Ground-state phase diagram of the Ising model on the square-kagome lattice

The infinite square-kagome lattice has sites (−1,−1), (1,−1), (−1,1), (1,1) of type A and (3,0), (0,3) of type B, repeated with periods (6,0) and (0,6), with metric R² = x² + y². Each site has a spin σ = ±1, and H = Σ J σᵢσⱼ, counting each pair once, with couplings labelled by symmetry class.

class | R² | example | pairs per site
1 | 4 | (−1,1) to (1,1), A–A | 2/3
2 | 5 | (1,1) to (3,0), A–B | 4/3
4 | 16 | (1,1) to (5,1), A–A | 2/3
6 | 18 | (3,0) to (0,3), B–B | 2/3

Bound the ground-state energy per site, E₀, for all real J₁, J₂, J₄ and J₆.

With spatial averages C = ⟨σᵢσⱼ⟩, the energy per site is E = (2/3)J₁C₁ + (4/3)J₂C₂ + (2/3)J₄C₄ + (2/3)J₆C₆. An inequality that holds in every state of a small cluster can be averaged over all the cluster's symmetry images. That makes it a linear constraint on these moments in any configuration, periodic or not. Below, a, b, c, … are the values on a cluster's sites, in order, and brackets give the classes of their pairs.

On the triangle a (3,0), b (1,1), c (0,3) [ab, bc in class 2; ac in 6], ⟨(a−b+c)²⟩ = 3 − 4C₂ + 2C₆ ≥ 1, as the sum is odd, so L₁ = 1 − 2C₂ + C₆ ≥ 0.
On the triangle a (3,0), b (1,1), c (5,1) [ab, ac in 2; bc in 4], (b+c−a)² ≥ 1 gives L₂ = 1 − 2C₂ + C₄ ≥ 0.
On the sites of L₁, (a+b+c)² ≥ 1 gives L₃ = 1 + 2C₂ + C₆ ≥ 0.
On the sites of L₂, (a+b+c)² ≥ 1 gives L₄ = 1 + 2C₂ + C₄ ≥ 0.
On (1,−1), (3,0), (1,1) [ac in 1; ab, bc in 2], (a−b+c)² ≥ 1 gives L₅ = 1 + C₁ − 2C₂ ≥ 0.
On the sites of L₅, (a+b+c)² ≥ 1 gives L₆ = 1 + C₁ + 2C₂ ≥ 0.

These, with the obvious 1 − C₁ ≥ 0, 1 − C₄ ≥ 0 and 1 − C₆ ≥ 0, enclose a polytope with 9 vertices. As E is linear, its least value at a vertex bounds E₀ from below.

vertex | k with Lₖ = 0 | C₁ | C₂ | C₄ | C₆ | E
I | 1, 2, 5 | 1 | 1 | 1 | 1 | (2J₁ + 4J₂ + 2J₄ + 2J₆)/3
II | 1, 3 | 1 | 0 | 1 | −1 | (2J₁ + 2J₄ − 2J₆)/3
III | 3, 4, 6 | 1 | −1 | 1 | 1 | (2J₁ − 4J₂ + 2J₄ + 2J₆)/3
IV | 2, 4, 5, 6 | −1 | 0 | −1 | 1 | (2J₆ − 2J₁ − 2J₄)/3
V | 1, 2, 3, 4, 5, 6 | −1 | 0 | −1 | −1 | (−2J₁ − 2J₄ − 2J₆)/3
VI | 2, 4 | 1 | 0 | −1 | 1 | (2J₁ − 2J₄ + 2J₆)/3
VII | 1, 2, 3, 4 | 1 | 0 | −1 | −1 | (2J₁ − 2J₄ − 2J₆)/3
VIII | 5, 6 | −1 | 0 | 1 | 1 | (2J₄ + 2J₆ − 2J₁)/3
IX | 1, 3, 5, 6 | −1 | 0 | 1 | −1 | (2J₄ − 2J₁ − 2J₆)/3

Periodic structures realize these:
I: σ = +1 everywhere.
II: σ = +1 only where y ≡ 0 mod 2 (6-site cell).
III: σ = −1 on type A and σ = +1 on type B.
IV: σ = −1 only where x + y ≡ 1, 2 mod 3 (6-site cell).
V: σ = −1 only where 2x + y ≡ 0, 1, 5 mod 6 (6-site cell).
VI: σ = −1 only where x + y ≡ 0, 2, 10 mod 12 (12-site cell).
VII: σ = −1 only at (0,−3), (−1,−1), (1,−1), (−1,1), (1,1), (0,3), with periods (6,6), (6,−6) (12-site cell).
VIII: σ = +1 only where x + y ≡ 0 mod 4 (12-site cell).
IX: σ = −1 only at (−1,−1), (−3,0), (3,0), (1,1), (5,1), (1,5), with periods (6,6), (6,−6) (12-site cell).

As all 9 are realized, the bound is always exact. A realized vertex is a ground state wherever no adjacent vertex (in brackets) is lower, for example:
VII: J₂ + J₄ + J₆ ≥ 0 (I), J₄ ≥ 0 (II), J₄ + J₆ ≥ J₂ (III), J₁ ≤ 0 (V), J₆ ≥ 0 (VI).
VIII: J₁ + J₂ ≥ 0 (I), J₁ ≥ J₂ (III), J₄ ≤ 0 (IV), J₆ ≤ 0 (IX).
IX: J₁ + J₂ + J₆ ≥ 0 (I), J₁ ≥ 0 (II), J₁ + J₆ ≥ J₂ (III), J₄ ≤ 0 (V), J₆ ≥ 0 (VIII).

The last table starts from the box in which each moment has its own range, and admits the Lₖ by cluster size. It counts the region's vertices and those that a structure realizes. The searches whose results were kept took 0.2 s.

inequalities | vertices | realized | relative volume
none | 16 | 2 | 4.00
up to 3 sites | 9 | 9 | 1.00